Consistent marginals for the spin-½ Heisenberg chain of linked three-pointed stars

Each cell n ∈ ℤ has spins aₙ, bₙ, cₙ and dₙ of length ½ (ħ = 1), and

H = Σₙ [aₙ·bₙ + bₙ·cₙ + bₙ·dₙ + dₙ·aₙ₊₁].

Bound the ground-state energy per cell, e, by requiring a cluster's density matrix to look translation invariant.

Gaps and percentages come from the printed, rounded numbers, unless stated otherwise.

On the consecutive sites a₁, b₁, c₁, d₁, a₂, b₂, c₂ (written a₁…c₂), sharing each term equally among its copies gives

K = (1/2) (a₁·b₁ + a₂·b₂ + b₁·c₁ + b₂·c₂) + b₁·d₁ + d₁·a₂,

whose translates add up to H. The sectors of K begin at −1.8194 for total spin ½ (14 multiplets), −1.479 for 3/2 (14), −0.693 for 5/2 (6) and 1 for 7/2 (1). So e ≥ −1.8194 (bounds are verified and rounded outwards). Averaged over translations, the true state has the same reduced density matrix (marginal) on a₁b₁c₁ and a₂b₂c₂, and minimizing ⟨K⟩ under that condition raises the bound to −1.7509. To see what matters, each row below requires one more operator to have the same mean on all its copies in the cluster. Each was picked for its gain and simplicity, from up to 13 tried at that step.

operator | copies' means in the previous optimal density matrix | e ≥ | part of the full gain so far | lost if only this row is dropped (from unrounded values)
bₙ·cₙ | −0.43, −0.70 | −1.7608 | 86% | 62%
aₙ·bₙ | −0.273, −0.325 | −1.7592 | 88% | 14%
aₙ·cₙ | 0.219, 0.185 | −1.7509 | 100% | 12%

The multipliers of these conditions add terms that cancel between translates. Rounded, they give the certificate

K′ = 0.75 a₁·b₁ + 0.25 a₂·b₂ + b₁·c₁ + b₁·d₁ + d₁·a₂ + 0.5 a₁·c₁ − 0.5 a₂·c₂.

The sectors of K′ begin at −1.7519 for total spin ½, −1.682 for 3/2, −0.955 for 5/2 and 1 for 7/2. So e ≥ −1.7519. The last row's −1.7509 uses the multipliers before rounding, in a separate certificate.

Matrix-product states of bond dimension χ give e ≤ −1.645 (χ = 2), −1.7280 (χ = 4), −1.7348 (χ = 8) and −1.73489 (χ = 16 to 32). The best product state found has −1.00000, so the correlation energy is about 0.73489. The table's three lower bounds impose no condition, equal means for the terms of H, and equal marginals. The gap from the third to −1.73489 is given relative to the correlation energy.

best cluster tried of each length | states | no condition | terms of H | marginals | gap | time
a₁…a₂ | 32 | −1.855 | −1.855 | −1.855 | 16% | 0.04 s
a₁…b₂ | 64 | −1.767 | −1.763 | −1.763 | 3.8% | 0.05 s
a₁…c₂ | 128 | −1.8194 | −1.7592 | −1.7509 | 2.2% | 0.06 s
a₁…d₂ | 256 | −1.831 | −1.759 | −1.7509 | 2.2% | 0.1 s
c₁…c₃ | 512 | −1.873 | −1.757 | −1.7396 | 0.64% | 0.1 s
c₁…d₃ | 1024 | −1.795 | −1.749 | −1.7376 | 0.37% | 0.3 s
a₁…c₃ | 2048 | −1.788 | −1.7418 | −1.7367 | 0.25% | 1 s
a₁…d₃ | 4096 | −1.785 | −1.7395 | −1.7361 | 0.16% | 9 s

Hence −1.7361 ≤ e ≤ −1.73489. The lower bound comes from the marginals on a₁…d₃, by a separate certificate that is not printed. On a₁…d₃, operators outside H close 74% of the gap left at −1.7395.

uncertified mean | optimum on 7 spins | on 12 | trial state
aₙ·bₙ | −0.279 | −0.257 | −0.254
bₙ·cₙ | −0.587 | −0.605 | −0.608
bₙ·dₙ | −0.279 | −0.257 | −0.254
dₙ·aₙ₊₁ | −0.606 | −0.617 | −0.618
aₙ·cₙ | 0.197 | 0.185 | 0.183

The optimum has entropy 1.00 bits on a₁…c₂ but 1.48 on a₁b₁c₁, a drop that no translation-invariant state can have. On a₁…d₃ the drop is 0.42 bits.